Ground-state phase diagram of the hard-core lattice gas on the chain

The infinite chain has a site at every integer x, and R is the distance between two sites. Each site has an occupation n = 0 or 1, and H = Σ V nᵢnⱼ − Σ μ nᵢ, counting each pair once, with couplings labelled by symmetry class. No two particles may form a pair of class 1, 2, 3, 4 or 5.

class | R² | example | pairs per site
1 | 1 | 0 to 1 | 1
2 | 4 | 0 to 2 | 1
3 | 9 | 0 to 3 | 1
4 | 16 | −3 to 1 | 1
5 | 25 | −4 to 1 | 1
6 | 36 | −4 to 2 | 1
7 | 49 | −5 to 2 | 1
8 | 64 | −5 to 3 | 1

Bound the ground-state energy per site, E₀, for all real V₆, V₇, V₈ and μ.

With spatial averages θ = ⟨n⟩ and P = ⟨nᵢnⱼ⟩, the energy per site is E = −μθ + V₆P₆ + V₇P₇ + V₈P₈. An inequality that holds in every state of a small cluster can be averaged over all the cluster's symmetry images. That makes it a linear constraint on these moments in any configuration, periodic or not. Below, a, b, c, … are the values on a cluster's sites, in order, and brackets give the classes of their pairs.

On the straight row a at −6, b at 0, c at 1, d at 2 [bc, bd, cd excluded; ab in class 6; ac in 7; ad in 8], the integer N = b+c+d−a has ⟨N⟩ = 2θ and ⟨N²⟩ = 4θ − 2P₆ − 2P₇ − 2P₈, so N(N−1) ≥ 0 gives L₁ = θ − P₆ − P₇ − P₈ ≥ 0.
On the straight row a at −3, b at −2, c at −1, d at 0, e at 1, f at 2, g at 3, k at 4, l at 5 [ab, ac, ad, ae, af, bc, bd, be, bf, bg, cd, ce, cf, cg, ck, de, df, dg, dk, dl, ef, eg, ek, el, fg, fk, fl, gk, gl, kl excluded; ag, bk, cl in 6; ak, bl in 7; al in 8], N = a+b+c+d+e+f+g+k+l has ⟨N⟩ = 9θ and ⟨N²⟩ = 9θ + 6P₆ + 4P₇ + 2P₈, so (N−1)(N−2) ≥ 0 gives L₂ = 1 − 9θ + 3P₆ + 2P₇ + P₈ ≥ 0.

These, with the obvious P₆ ≥ 0, P₇ ≥ 0 and P₈ ≥ 0, enclose a polytope with 5 vertices. As E is linear, its least value at a vertex bounds E₀ from below.

vertex | k with Lₖ = 0 | θ | P₆ | P₇ | P₈ | E
I | 1 | 0 | 0 | 0 | 0 | 0
II | 1, 2 | 1/6 | 1/6 | 0 | 0 | (V₆ − μ)/6
III | 1, 2 | 1/7 | 0 | 1/7 | 0 | (V₇ − μ)/7
IV | 1, 2 | 1/8 | 0 | 0 | 1/8 | (V₈ − μ)/8
V | 2 | 1/9 | 0 | 0 | 0 | −μ/9

Periodic structures realize these:
I: the empty lattice.
II: particles only where x ≡ 0 mod 6 (6-site cell).
III: particles only where x ≡ 0 mod 7 (7-site cell).
IV: particles only where x ≡ 0 mod 8 (8-site cell).
V: particles only where x ≡ 0 mod 9 (9-site cell).

As all 5 are realized, the bound is always exact. A realized vertex is a ground state wherever no adjacent vertex (in brackets) is lower, for example:
III: μ ≥ V₇ (I), 7V₆ ≥ 6V₇ + μ (II), 7V₈ + μ ≥ 8V₇ (IV), 2μ ≥ 9V₇ (V).
IV: μ ≥ V₈ (I), 4V₆ ≥ 3V₈ + μ (II), 8V₇ ≥ 7V₈ + μ (III), μ ≥ 9V₈ (V).
V: μ ≥ 0 (I), 3V₆ ≥ μ (II), 9V₇ ≥ 2μ (III), 9V₈ ≥ μ (IV).

The last table starts from the box in which each moment has its own range, and admits the Lₖ by cluster size. It counts the region's vertices and those that a structure realizes. The searches whose results were kept took 0.03 s, with candidate clusters and inequalities already listed.

inequalities | vertices | realized | relative volume
none | 16 | 1 | 72600
up to 4 sites | 5 | 1 | 3020
up to 9 sites | 5 | 5 | 1.00